A particle in a polyomino of 16 squares with two partitions

· · A B C · ·
D E F G H I ·
J K L M N O P

A to P are unit squares. Walls of zero thickness stand between A and F and between H and I. Bound the lowest eigenvalue λ of the continuum −∇² in the lettered region, with ψ = 0 on its walls. Where is the coarse lower bound's slack?

Bounds are rounded outwards (lower ones down, upper ones up). Gaps come from the printed bounds.

Enlarging the region lowers λ, so the enclosing 7×3 box gives λ ≥ π²(1/49 + 1/9) ≥ 1.298. Rounding it into a disc of the same area 16 also lowers it (Faber–Krahn), so λ ≥ 2.4048²π/16 ≥ 1.135. Along a wall-to-wall chord of length ℓ, the kinetic energy is at least π²/ℓ² per unit probability. Summed over the axis-parallel chords through a point, 1/ℓ² is 1/49 + 1/9 = 58/441 in M and N; 1/25 + 1/9 = 34/225 in G and H; 1/9 + 1/9 = 2/9 in B and C; 1/49 + 1/4 = 53/196 in J, K, L and O; 1/25 + 1/4 = 29/100 in D, E and F; 1/49 + 1 = 50/49 in P; and no less in A and I. So λ ≥ 58π²/441 ≥ 1.298.

The inscribed 5×2 rectangle DEFGHJKLMN gives λ ≤ 29π²/100 ≤ 2.863. A better trial state mixes the normalized ground states of two rectangles, each extended by zero: u₁ on DEFGHJKLMN (5×2, level 2.863) and u₂ on BCGHMN (2×3, level 3.565). Where they overlap, (∫uᵢuⱼ, ∫∇uᵢ·∇uⱼ) is (0.369, 0.551) for u₁u₂. These are rounded to the safe side, and ψ = 2u₁ + u₂ has ∫ψ² ≥ 6.476 and ∫|∇ψ|² ≤ 17.221, so λ ≤ 2.660.

Hersch's method gives each shared edge its own number p, and adds p∫ψ² over that edge to the energy on one side and −p∫ψ² on the other, which changes nothing in total. Each square then separates into intervals with these Robin coefficients at their ends (∞ at walls), and λ is at least the lowest square's level. The table gives each interval's two coefficients and its ground state, with rounded constants and coordinates measured within the square, and adds up the exact levels, each rounded down.

square | x ends: ground state | y ends: ground state | level ≥
A | (∞, −2.78): sinh(2.76x) | (∞, ∞): sin(πy) | −7.605 + 9.869 = 2.264
B | (2.78, 0.51): sin(1.44x + 0.48) | (−0.93, ∞): sin(0.455(1−y)) | 2.060 + 0.207 = 2.267
C | (−0.51, ∞): sin(1.15(1−x)) | (−0.67, ∞): sin(0.963(1−y)) | 1.333 + 0.927 = 2.260
D | (∞, −1.07): sinh(0.461x) | (0, ∞): cos(πy/2) | −0.213 + 2.467 = 2.254
E | (1.07, −0.6): sinh(0.386x + 0.38) | (−0.03, ∞): sin(1.55(1−y)) | −0.149 + 2.407 = 2.258
F | (0.6, −0.76): cosh(0.806x + 0.96) | (0.23, ∞): sin(1.70(1−y)) | −0.650 + 2.906 = 2.256
G | (0.76, 0.47): cos(1.05x − 0.63) | (0.4, 0.93): cos(1.07y − 0.36) | 1.099 + 1.148 = 2.247
H | (−0.47, ∞): sin(1.20(1−x)) | (0.25, 0.67): cos(0.906y − 0.27) | 1.431 + 0.820 = 2.251
I | (∞, ∞): sin(πx) | (−2.78, ∞): sinh(2.76(1−y)) | 9.869 − 7.605 = 2.264
J | (∞, −1.07): sinh(0.461x) | (∞, 0): sin(πy/2) | −0.213 + 2.467 = 2.254
K | (1.07, −0.66): sinh(0.511x + 0.52) | (∞, 0.03): sin(1.59y) | −0.262 + 2.527 = 2.265
L | (0.66, −0.21): cos(0.520x − 0.90) | (∞, −0.23): sin(1.41y) | 0.270 + 1.985 = 2.255
M | (0.21, 0.5): cos(0.808x − 0.25) | (∞, −0.4): sin(1.26y) | 0.653 + 1.598 = 2.251
N | (−0.5, 1.92): sin(0.557(1−x) + 0.28) | (∞, −0.25): sin(1.39y) | 0.310 + 1.941 = 2.251
O | (−1.92, 2.78): sinh(1.90(1−x) + 0.84) | (∞, 2.78): sin(2.42y) | −3.626 + 5.877 = 2.251
P | (−2.78, ∞): sinh(2.76(1−x)) | (∞, ∞): sin(πy) | −7.605 + 9.869 = 2.264

Hence λ ≥ 2.247, set by G. Subdividing tightens this. Each row below uses the optimal p on its grid for the lower bound, and Rayleigh–Ritz with piecewise biquadratic functions for the upper one. Graded parts grow as 1:3:5:… from both ends.

parts per side | numbers p | functions | lower | upper | gap/upper | time
1 | 20 | 41 | 2.253 | 2.452 | 8.1% | 10 ms
2 equal | 104 | 209 | 2.304 | 2.419 | 4.8% | 30 ms
4 equal | 464 | 929 | 2.344 | 2.406 | 2.6% | 60 ms
8 equal | 1952 | 3905 | 2.367 | 2.400 | 1.4% | 0.2 s
8 graded | 1952 | 3905 | 2.380 | 2.395 | 0.63% | 0.3 s
16 graded | 8000 | 16001 | 2.3889 | 2.3934 | 0.19% | 1.5 s

The certificate's 2.247 closes 87% of the gap between the chords' 1.298 and the upper bound 2.3934.

With undivided squares, the best p makes all 16 levels equal, and their Lagrange multipliers act as probabilities. On the best trial state the 16 inequalities have a total slack of 2.3934 − 2.253 ≈ 0.14. The shares, uncertified, are:

square | multiplier | trial probability | slack
G | 30.8% | 29.1% | 51.6%
M | 13.1% | 14.6% | 0.5%
F | 11.7% | 12.1% | 13.4%
H | 11.8% | 11.7% | 1.7%
L | 9.7% | 10.3% | 0.6%
N | 5.4% | 5.3% | 11.6%
B | 6.8% | 5.2% | 12.2%
E | 3.0% | 3.8% | 0.1%
K | 3.0% | 3.7% | 0.3%
C | 3.2% | 2.9% | 0.4%
D, J (each) | 0.4% | 0.5% | <0.1%
O | 0.4% | 0.2% | 1.5%
A | 0.3% | 0.1% | 5.4%
I | <0.1% | <0.1% | 0.7%
P | <0.1% | <0.1% | <0.1%